Binary alloy on the bcc lattice, with V₁, V₂ and V₃

The infinite bcc lattice consists of the integer points (x, y, z) with all three coordinates even or all odd, with metric R² = x² + y² + z². Each site has an occupation n = 0 or 1, and H = Σ V nᵢnⱼ, counting each pair once, with couplings labelled by symmetry class. A solute atom has n = 1, and a host atom n = 0.

class | R² | example | pairs per site
1 | 3 | (0,0,0) to (1,1,1) | 4
2 | 4 | (0,0,0) to (2,0,0) | 3
3 | 8 | (0,0,0) to (2,2,0) | 6

Bound the least energy per site E₀ at each concentration θ from 0 to 1/2, for (V₁, V₂, V₃) = (10, −6, 5), (20, −7, 13), (−4, 3, 2) and (8, 1, 1).

With spatial averages θ = ⟨n⟩ and P = ⟨nᵢnⱼ⟩, the energy per site is E = 4V₁P₁ + 3V₂P₂ + 6V₃P₃. An inequality that holds in every state of a small cluster can be averaged over all the cluster's symmetry images. That makes it a linear constraint on these moments in any configuration, periodic or not. Below, a, b, c, … are the values on a cluster's sites, in order, and brackets give the classes of their pairs. Coexisting domains of two structures attain the chord between their points (θ, E). Kanamori's method proves a chord to be E₀ by writing E minus the chord as a sum of nonnegative terms.

For (10, −6, 5), E = 40P₁ − 18P₂ + 30P₃. A search of periodic cells suggests these structures, with moments (θ, P₁, P₂, P₃):
I: the pure host; (0, 0, 0, 0); E = 0
II: solute atoms only where 2x + z ≡ 0 mod 5 (5-site cell, space group I4/m); (1/5, 0, 1/15, 0); E = −6/5
III: solute atoms only where z ≡ 0 mod 3 (3-site cell, C11b order); (1/3, 0, 2/9, 1/9); E = −2/3
IV: solute atoms only where x ≡ 0 mod 2 (2-site cell, B2 order); (1/2, 0, 1/2, 1/2); E = 6

On the tetrahedron a (0,0,0), b (2,0,0), c (0,2,0), d (0,0,2) [ab, ac, ad in class 2; bc, bd, cd in 3], the integer N = b+c+d−a has ⟨N⟩ = 2θ and ⟨N²⟩ = 4θ − 6P₂ + 6P₃, so N(N−1) ≥ 0 gives L₁ = θ − 3P₂ + 3P₃ ≥ 0.
Chord I–II is exact, as E + 6θ = 6L₁ + 40P₁ + 12P₃ ≥ 0.
On the centred tetrahedron a (0,0,0), b (2,2,0), c (1,1,1), d (2,0,2), e (0,2,2) [ac, bc, cd, ce in 1; ab, ad, ae, bd, be, de in 3], N = a+b+c+d+e has ⟨N⟩ = 5θ and ⟨N²⟩ = 5θ + 8P₁ + 12P₃, so (N−1)(N−2) ≥ 0 gives L₂ = 1 − 5θ + 4P₁ + 6P₃ ≥ 0.
Chord II–III is exact, as E − (4θ − 2) = 6L₁ + 2L₂ + 32P₁ ≥ 0.
On the rhombus a (1,−1,−1), b (0,0,0), c (2,0,0), d (1,1,1) [ab, ac, bd, cd in 1; bc in 2; ad in 3], N = a+b+c+d has ⟨N⟩ = 4θ and ⟨N²⟩ = 4θ + 8P₁ + 2P₂ + 2P₃, so (N−1)(N−2) ≥ 0 gives L₃ = 1 − 4θ + 4P₁ + P₂ + P₃ ≥ 0.
On a (0,0,0), b (2,0,0), c (0,2,0), d (1,1,1), e (0,0,2) [ad, bd, cd, de in 1; ab, ac, ae in 2; bc, be, ce in 3], N = b+c+d+e−a has ⟨N⟩ = 3θ and ⟨N²⟩ = 5θ + 4P₁ − 6P₂ + 6P₃, so (N−1)(N−2) ≥ 0 gives L₄ = 1 − 2θ + 2P₁ − 3P₂ + 3P₃ ≥ 0.
Chord III–IV is exact, as E − (40θ − 14) = 6L₃ + 8L₄ ≥ 0.

The formation energies E − 52θ are −58/5 (II), −18 (III) and −20 (IV). A linear program at fixed θ also bounds E₀, starting from the range that the one-site moment leaves each term alone (Fréchet's inequalities). The table gives its bound at the θ of II, III and IV as larger clusters are admitted, and the worst gap there, relative to the 7 by which IV beats a random arrangement with the same θ, which has E = 13.

θ | 1/5 | 1/3 | 1/2 | gap
each term alone (Fréchet) | −18/5 | −6 | −9 | 214%
plus L on ≤ 4 sites | −6/5 | −2/3 | 8/3 | 48%
plus L on ≤ 5 sites | −6/5 | −2/3 | 6 | 0

For (20, −7, 13), E = 80P₁ − 21P₂ + 78P₃. The candidates are:
I: θ = 0, E = 0
II: θ = 1/5, E = −7/5
III: θ = 1/3, E = 4
V: solute atoms only where 3x − z ≡ 0, 2 mod 8 (4-site cell, space group Imma); (1/2, 1/8, 1/3, 1/4); E = 45/2

Chord I–II is exact, as E + 7θ = 7L₁ + 80P₁ + 57P₃ ≥ 0.
Chord II–III is exact, as E − ((81/2)θ − 19/2) = 7L₁ + (19/2)L₂ + 42P₁ ≥ 0.
On the sites of L₂, N = a+b+2c+d+e has ⟨N⟩ = 6θ and ⟨N²⟩ = 8θ + 16P₁ + 12P₃, so (N−2)(N−3) ≥ 0 gives L₅ = 3 − 11θ + 8P₁ + 6P₃ ≥ 0.
On a (0,0,−2), b (−1,−1,−1), c (1,1,−1), d (0,−2,0), e (−2,0,0), f (0,0,0), g (2,0,0), k (0,2,0), l (1,−1,1), m (−1,1,1), o (0,0,2), add these lines, whose means follow the arrows:
  f − 2(a + d + e + g + k + o) − 3(b + c + l + m) → −23θ
  ab + ac + bd + be + bf + cf + cg + ck + dl + em + fl + fm + gl + km + lo + mo → 16P₁
  −(af + df + ef + fg + fk + fo) → −6P₂
  ad + ae + ag + ak + bc + bl + bm + cl + cm + de + dg + do + ek + eo + gk + go + ko + lm → 18P₃
Over 2¹¹ states the least sum is −7, so L₆ = 7 − 23θ + 16P₁ − 6P₂ + 18P₃ ≥ 0.
Chord III–V is exact, as E − (111θ − 33) = 2L₄ + (9/2)L₅ + (5/2)L₆ ≥ 0.
The formation energies E − 137θ are −144/5 (II), −125/3 (III) and −46 (V). At θ = 1/2 the linear program's bound, with Fréchet's inequalities always kept, drops from 45/2 to 89/4 without L₄, 177/8 without L₅ and 85/4 without L₆. No other single L matters there.

For (−4, 3, 2), E = −16P₁ + 9P₂ + 12P₃. The candidates are:
I: θ = 0, E = 0
VI: solute atoms only at (0,0,0), with periods (1,1,1), (−1,3,−1), (−1,−1,3) (4-site cell, space group R-3m); (1/4, 1/16, 0, 0); E = −1
VII: solute atoms only where x − z ≡ 0 mod 3 (3-site cell, space group Fmmm); (1/3, 1/6, 1/9, 1/18); E = −1
VIII: solute atoms only where x − z ≡ 0 mod 4 (2-site cell, space group Cmmm); (1/2, 1/4, 1/6, 1/6); E = −1/2

On the sites of L₂, N = a+b−c+d+e has ⟨N⟩ = 3θ and ⟨N²⟩ = 5θ − 8P₁ + 12P₃, so N(N−1) ≥ 0 gives L₇ = θ − 4P₁ + 6P₃ ≥ 0.
On the octahedron a (1,1,−1), b (0,0,0), c (2,0,0), d (0,2,0), e (2,2,0), f (1,1,1) [ab, ac, ad, ae, bf, cf, df, ef in 1; af, bc, bd, ce, de in 2; be, cd in 3], N = b+c+d+e−a−f has ⟨N⟩ = 2θ and ⟨N²⟩ = 6θ − 16P₁ + 10P₂ + 4P₃, so N(N−1) ≥ 0 gives L₈ = 2θ − 8P₁ + 5P₂ + 2P₃ ≥ 0.
Chord I–VI is exact, as E + 4θ = (2/5)L₇ + (9/5)L₈ + 6P₃ ≥ 0.
On the regular tetrahedron a (0,0,0), b (2,2,0), c (2,0,2), d (0,2,2) [all pairs in class 3], N = a+b+c+d has ⟨N⟩ = 4θ and ⟨N²⟩ = 4θ + 12P₃, so (N−1)(N−2) ≥ 0 gives L₉ = 1 − 4θ + 6P₃ ≥ 0.
Chord VI–VII is exact, as E + 1 = (2/5)L₇ + (9/5)L₈ + L₉ ≥ 0.
On the sites of L₂, N = a+b−c+d+e has ⟨N⟩ = 3θ and ⟨N²⟩ = 5θ − 8P₁ + 12P₃, so (N−1)(N−2) ≥ 0 gives L₁₀ = 1 − 2θ − 4P₁ + 6P₃ ≥ 0.
On a (1,1,−1), b (0,0,0), c (2,0,0), d (0,2,0), e (2,2,0), f (1,−1,1), g (−1,1,1), k (1,1,1), l (0,0,2), m (2,0,2), o (0,2,2), p (2,2,2), add:
  5b + 2k − (a + c + d + e + f + g + l + m + o) − 3p → −5θ
  3kp − (ac + ad + ae + cf + dg + fl + fm + gl + go) − 2(ck + dk + ek + kl + km + ko) − 5(ab + bf + bg) − 7bk → −40P₁
  5(ak + fk + gk) + 2(bc + bd + bl) + ce + cm + de + do + lm + lo → 27P₂
  4(af + ag + fg) + 2(be + bm + bo) + cd + cl + dl + em + eo + mo → 24P₃
  3(ap + fp + gp) − (al + am + ao + cg + df + ef + eg + fo + gm) → 0, in a further class 4, with R² = 11
  co + dm + el − 3bp → 0, in a further class 5, with R² = 12
Over 2¹² states the least sum is −4, so L₁₁ = 4 − 5θ − 40P₁ + 27P₂ + 24P₃ ≥ 0.
Chord VII–VIII is exact, as E − (3θ − 2) = (2/3)L₁₀ + (1/3)L₁₁ ≥ 0.
The formation energies E − 5θ are −9/4 (VI), −8/3 (VII) and −3 (VIII). At θ = 1/2 the linear program's bound drops from −1/2 to −4/5 without L₁₀ and −4/5 without L₁₁. No other single L matters there.

For (8, 1, 1), E = 32P₁ + 3P₂ + 6P₃. The candidates are:
I: θ = 0, E = 0
IX: solute atoms only at (0,0,0), with periods (2,2,2), (2,−2,2), (−2,2,2) (8-site cell, space group Im-3m); (1/8, 0, 0, 0); E = 0
II: θ = 1/5, E = 1/5
X: solute atoms only where 3x − z ≡ 0 mod 8 (4-site cell, space group Immm); (1/4, 0, 1/12, 1/24); E = 1/2
III: θ = 1/3, E = 4/3
IV: θ = 1/2, E = 9/2

Chord I–IX is exact, as E = 32P₁ + 3P₂ + 6P₃ ≥ 0.
On a (1,1,−1), b (0,0,0), c (2,0,0), d (0,2,0), e (2,2,0), f (1,−1,1), g (−1,1,1), k (1,1,1), l (3,1,1), m (1,3,1), o (0,0,2), p (2,0,2), r (0,2,2), s (2,2,2), t (1,1,3), add:
  −(a + b + c + d + e + f + g + l + m + o + p + r + s + t) − 2k → −16θ
  ab + ac + ad + ae + bf + bg + bk + cf + ck + cl + dg + dk + dm + ek + el + em + fo + fp + go + gr + ko + kp + kr + ks + lp + ls + mr + ms + ot + pt + rt + st → 32P₁
  ak + bc + bd + bo + ce + cp + de + dr + es + fk + gk + kl + km + kt + op + or + ps + rs → 18P₂
  af + ag + al + am + be + bp + br + cd + co + cs + do + ds + ep + er + fg + fl + ft + gm + gt + lm + lt + mt + os + pr → 24P₃
Over 2¹⁵ states the least sum is −2, so L₁₂ = 1 − 8θ + 16P₁ + 9P₂ + 12P₃ ≥ 0.
Chord IX–II is exact, as E − ((8/3)θ − 1/3) = (1/3)L₁₂ + (80/3)P₁ + 2P₃ ≥ 0.
On the sites of L₁₂, add:
  −(a + f + g + l + m + t) − 2(b + c + d + e + o + p + r + s) − 4k → −26θ
  2(bk + ck + dk + ek + ko + kp + kr + ks) + ab + ac + ad + ae + bf + bg + cf + cl + dg + dm + el + em + fo + fp + go + gr + lp + ls + mr + ms + ot + pt + rt + st → 40P₁
  ak + bc + bd + bo + ce + cp + de + dr + es + fk + gk + kl + km + kt + op + or + ps + rs → 18P₂
  af + ag + al + am + be + bp + br + cd + co + cs + do + ds + ep + er + fg + fl + ft + gm + gt + lm + lt + mt + os + pr → 24P₃
Over 2¹⁵ states the least sum is −4, so L₁₃ = 2 − 13θ + 20P₁ + 9P₂ + 12P₃ ≥ 0.
Chord II–X is exact, as E − (6θ − 1) = (1/3)L₂ + (1/3)L₁₃ + 24P₁ ≥ 0.
On the sites of L₁₁, add:
  −(a + e + f + g + m + o + p) − 2(c + d + l) − 3b − 4k → −20θ
  3bk + 2(ck + dk + kl) + ab + ac + ad + ae + bf + bg + cf + dg + ek + fl + fm + gl + go + km + ko + kp → 25P₁
  ak + bc + bd + bl + fk + gk → 6P₂
  be + bm + bo + cd + cl + cp + dl + dp + em + eo + lp + mo → 12P₃
Over 2¹² states the least sum is −4, so L₁₄ = 4 − 20θ + 25P₁ + 6P₂ + 12P₃ ≥ 0.
Chord X–III is exact, as E − (10θ − 2) = (1/2)L₁₄ + (39/2)P₁ ≥ 0.
Chord III–IV is exact, as E − (19θ − 5) = (9/2)L₃ + (1/2)L₄ + 13P₁ ≥ 0.
The formation energies E − 41θ are −41/8 (IX), −8 (II), −39/4 (X), −37/3 (III) and −16 (IV). At θ = 1/2 the linear program's bound drops from 9/2 to 3 without L₃. No other single L matters there.

The searches whose results were kept took 1 s.